Intensity-dependent Rabi model with a Kerr term: can a converged truncation be trusted?

A doublet (σz = ±1, σ₊ = σ₋† = |↑⟩⟨↓|) couples to an untruncated oscillator a. In units of a's quantum,
H = a†a + 4σz + 0.0002a†²a² + 0.48(a√(a†a) + √(a†a)a†)(σ₊ + σ₋).
Among the states that H connects to |0,↓⟩ (no quanta), the lowest level seems to settle when a few are kept. Is that plateau the sector's ground energy?

Bounds are rounded outwards (lower ones down, upper ones up). Gaps and percentages come from the printed numbers, and the percentage for the plateau is rounded up.

a√(a†a)σ₊ annihilates |0,↓⟩, and √(a†a)a†σ₊ and √(a†a)a†σ₋ alternately generate |0,↓⟩, |1,↑⟩, |2,↓⟩, |3,↑⟩, |4,↓⟩, …. In this chain d(n) = ⟨n|H|n⟩ and β(n) = ⟨n−1|H|n⟩², counting sites from 0.
|2j,↓⟩: d(2j) = 2j − 4 + 0.0002(2j)(2j−1) = 0.0008j² + 1.9996j − 4, β(2j) = 0.2304(2j)².
|2j+1,↑⟩: d(2j+1) = (2j+1) + 4 + 0.0002(2j+1)(2j) = 0.0008j² + 2.0004j + 5, β(2j+1) = 0.2304(2j+1)².
Thus d = −4, 5, −1.9996, 7.0012, 0.0024, 9.004, 2.006, 11.0084, … and β = 0, 0.2304, 0.9216, 2.0736, 3.6864, 5.76, 8.2944, 11.2896, ….

Cut after sites 1, 2, 3, 4, 6 and 8, the chain gives the upper bounds −4.02552759, −4.02687733, −4.02702325, −4.02703802, −4.02704033 and −4.02704038.

Further along, a flat wave of alternating sign has about this energy:
n | (d(n) + d(n+1))/2 | β(n+1) | β(n+2) | mean d minus both √β
2 | 2.5008 | 2.0736 | 3.6864 | −0.859
4 | 4.5032 | 5.76 | 8.2944 | −0.777
10 | 10.52 | 27.8784 | 33.1776 | −0.520
20 | 20.58 | 101.6064 | 111.5136 | −0.0600
40 | 40.82 | 387.3024 | 406.4256 | 0.980
100 | 102.5 | 2350.3104 | 2397.0816 | 5.06
200 | 208.5 | 9308.3904 | 9401.2416 | 15.1
400 | 432.5 | 37048.5504 | 37233.5616 | 47.1

For any weight q > 0, a link can lower the energy by at most qψ(n)² + (β/q)ψ(n−1)², by a completed square. So H ≥ diag R, with R(n) = d(n) − q(n) − β(n+1)/q(n+1) and q(0) = 0. The weights q(2j) = 0.64(2j) and q(2j+1) = 0.64(2j+1) give
R(2j) = 0.0008j² + 1.9996j − 4 − 0.64(2j) − 0.36(2j+1) = 0.0008j² − 0.0004j − 4.36,
R(2j+1) = 0.0008j² + 2.0004j + 5 − 0.64(2j+1) − 0.36(2j+2) = 0.0008j² + 0.0004j + 3.64.
So the lowest energy is E ≥ R(0) = −4.36.

Now keep up to 8 sites exact. For the tail, q(2j) = 0.5(2j) and q(2j+1) = 0.6(2j+1) give
R(2j) = 0.0008j² + 1.9996j − 4 − 0.5(2j) − 0.384(2j+1) = 0.0008j² + 0.2316j − 4.384,
R(2j+1) = 0.0008j² + 2.0004j + 5 − 0.6(2j+1) − 0.4608(2j+2) = 0.0008j² − 0.1212j + 3.4784.
Beyond site 7, R(n) ≥ R(8) = −3.4448 ≥ x = −4.02706, so there the pivots of H − x, eliminated inwards by p(n) = d(n) − x − β(n+1)/p(n+1), are at least q(n). From q(8) = 4, rounding down:
p(7): 15.03546 − 14.7456/4 → 11.34906
p(6): 6.03306 − 11.2896/11.34906 → 5.03829
p(5): 13.03106 − 8.2944/5.03829 → 11.38478
p(4): 4.02946 − 5.76/11.38478 → 3.52352
p(3): 11.02826 − 3.6864/3.52352 → 9.98203
p(2): 2.02746 − 2.0736/9.98203 → 1.81972
p(1): 9.02706 − 0.9216/1.81972 → 8.5206
p(0): 0.02706 − 0.2304/8.5206 → 0.00001
All are positive, so E ≥ −4.02706. Each row below is a separate certificate, whose pivots keep more digits than the worked ones. With S = d(0) − E ≈ 0.0270:
last site kept | lower (pivots) | upper (chain cut there) | gap/S | time
1 | −4.16 (tail) | −4.02 | 5.2 | 4 ms
2 | −4.0289 | −4.0268 | 0.078 | 5 ms
3 | −4.027057 | −4.027023 | 0.0013 | 3 ms
4 | −4.027055 | −4.027038 | 6.3e-4 | 3 ms
6 | −4.02704062 | −4.02704033 | 1.1e-5 | 4 ms
7 | −4.027040397 | −4.027040378 | 7.0e-7 | 4 ms
(tail): set by the least R further out.

So the plateau is the lowest level, to within 0.00007% of S. The last trial state peaks on site 0, |0,↓⟩, with ⟨a†a⟩ ≈ 0.00500 and ⟨σz⟩ ≈ −0.994 (uncertified). The first bound is short by 1233% of S.